Temple and Schur bounds for Cu₄Ni₂ as a ring of 5 with one edge capped

Sites 1, 2, 3, 5 are Cu²⁺ (s = 1/2); sites 4, 6 are Ni²⁺ (s = 1). H = Σ J Sᵢ·Sⱼ over 7 bonds (model values, cm⁻¹):
J = 60 on 3–4, 4–5
J = 36 on 2–6
J = 30 on 1–6
J = −25 on 1–5
J = −20 on 1–2, 2–3
Bound E(S), the lowest energy of total spin S, and find the ground state's spin.

Bounds are rounded outwards (lower ones down, upper ones up), and the squared elements w and the terms of Schur's sum are rounded up. Errors and differences come from the printed numbers.

With S(…) summing spins, H is H₀ = −20 S₁·S₂ + 30 S(1,2)·S₆ + 60 S(3,5)·S₄ plus V = −25 S₁·S₅ − 20 S₂·S₃ + 6 S₂·S₆. If S(1,2), S(1,2,6), S(3,5) and S(3,4,5) have spins a, b, c and d, H₀ has Kambe's levels ε = −25 a(a+1) + 15 b(b+1) − 30 c(c+1) + 30 d(d+1) − 75. Piece by piece,
  −25 S₁·S₅ ≥ −25×(1/2)×(1/2) = −6.25
  −20 S₂·S₃ ≥ −20×(1/2)×(1/2) = −5
  6 S₂·S₆ ≥ −6×(1/2)×(1 + 1) = −6
So V ≥ −6.25 − 5 − 6 = −17.25.

By Weyl, a sector's nth level is at least its nth ε − 17.25; ρ is this bound for n = 2. Its first Kambe state has ⟨H⟩ = η ≥ E, where each bond of V adds J × projection factors × the dot product of the groups it joins. V's squared elements w to other states follow from 6j symbols, and only nonzero ones are listed. Temple gives E ≥ η − Σw/(ρ − η) if η < ρ. The Schur complement gives E ≥ L if L < ρ and Σ w/(ε − 17.25 − L) ≤ η − L.

S = 0, 6 multiplets: (a, b, c, d) = (1, 0, 1, 0) at ε = −185, (1, 1, 1, 1) at −95, (0, 1, 1, 1) at −45, (1, 1, 0, 1) at −35, …
  η = −185 + 0 + 0 + 6×(1/2)×(−2) = −191, and ρ = −112.25.
  To (1, 1, 1, 1) at −95: w = (−25 − 20)²×1/12 = 168.75
  To (0, 1, 1, 1) at −45: w = (−25 + 20)²×1/24 < 1.042
  To (1, 1, 0, 1) at −35: w = (−25 + 20)²×1/24 < 1.042
  To (0, 1, 0, 1) at 15: w = (−25 − 20)²×1/48 < 42.19
  Temple: E ≥ −191 − 213.024/78.75 ≥ −193.71.
  Schur: L = −193.32 works, as 168.75/81.07 + 1.042/131.07 + 1.042/141.07 + 42.19/191.07 ≤ 2.082 + 0.008 + 0.008 + 0.221 = 2.319 ≤ 2.32.

S = 1, 13 multiplets: (a, b, c, d) = (1, 1, 1, 0) at ε = −155, (1, 0, 1, 1) at −125, (0, 1, 1, 0) at −105, (1, 1, 1, 1) at −95, …
  η = −155 + 0 + 0 + 6×(1/2)×(−1) = −158, and ρ = −142.25.
  To (1, 0, 1, 1) at −125: w = (−25 − 20)²×1/36 = 56.25
  To (0, 1, 1, 0) at −105: w = 6²×1/2 = 18
  To (1, 1, 1, 1) at −95: w = (−25 − 20)²×1/48 < 42.19
  To (1, 0, 0, 1) at −65: w = (−25 + 20)²×1/72 < 0.3473
  To (0, 1, 1, 1) at −45: w = (−25 + 20)²×1/24 < 1.042
  To (1, 1, 0, 1) at −35: w = (−25 + 20)²×1/96 < 0.2605
  To (1, 2, 1, 1) at −35: w = (−25 − 20)²×5/144 < 70.32
  To (0, 1, 0, 1) at 15: w = (−25 − 20)²×1/48 < 42.19
  To (1, 2, 0, 1) at 25: w = (−25 + 20)²×5/288 < 0.4341
  Temple: E ≥ −158 − 231.0339/15.75 ≥ −172.67, worse than Weyl's −172.25.
  Schur: L = −162.92 works, as 56.25/20.67 + 18/40.67 + 42.19/50.67 + 0.3473/80.67 + 1.042/100.67 + 0.2605/110.67 + 70.32/110.67 + 42.19/160.67 + 0.4341/170.67 ≤ 2.722 + 0.443 + 0.833 + 0.005 + 0.011 + 0.003 + 0.636 + 0.263 + 0.003 = 4.919 ≤ 4.92.

Diagonalization certifies −192.82768 ≤ E(0) ≤ −192.82767. Errors from that upper end, relative to η − E ≈ −191 + 192.82767 = 1.82767, with Schur and Ritz keeping the lowest Kambe states exactly:
  Weyl: ≥ −202.25 (516%)
  Temple: ≥ −193.71 (48%)
  1 state: ≥ −193.32 (27%), ≤ −191 (100%)
  2 states: ≥ −192.840 (0.67%), ≤ −192.68 (8.1%)
  3 states: ≥ −192.8359 (0.45%), ≤ −192.69 (7.5%)
  5 states: ≥ −192.82843 (0.042%), ≤ −192.8224 (0.29%)
Second-order perturbation theory, −191 − 168.75/90 − 1.042/140 − 1.042/150 − 42.19/200 ≈ −193.10, is too low by 15% of η − E.

For other spins Weyl gives E(2) ≥ −112.25 from (1, 1, 1, 1), E(3) ≥ −52.25 from (1, 2, 1, 1), E(4) ≥ 67.75 from (1, 2, 1, 2). So S = 0 is lowest, by between −162.92 + 192.82767 = 29.90767 and −158 + 192.82768 = 34.82768 cm⁻¹.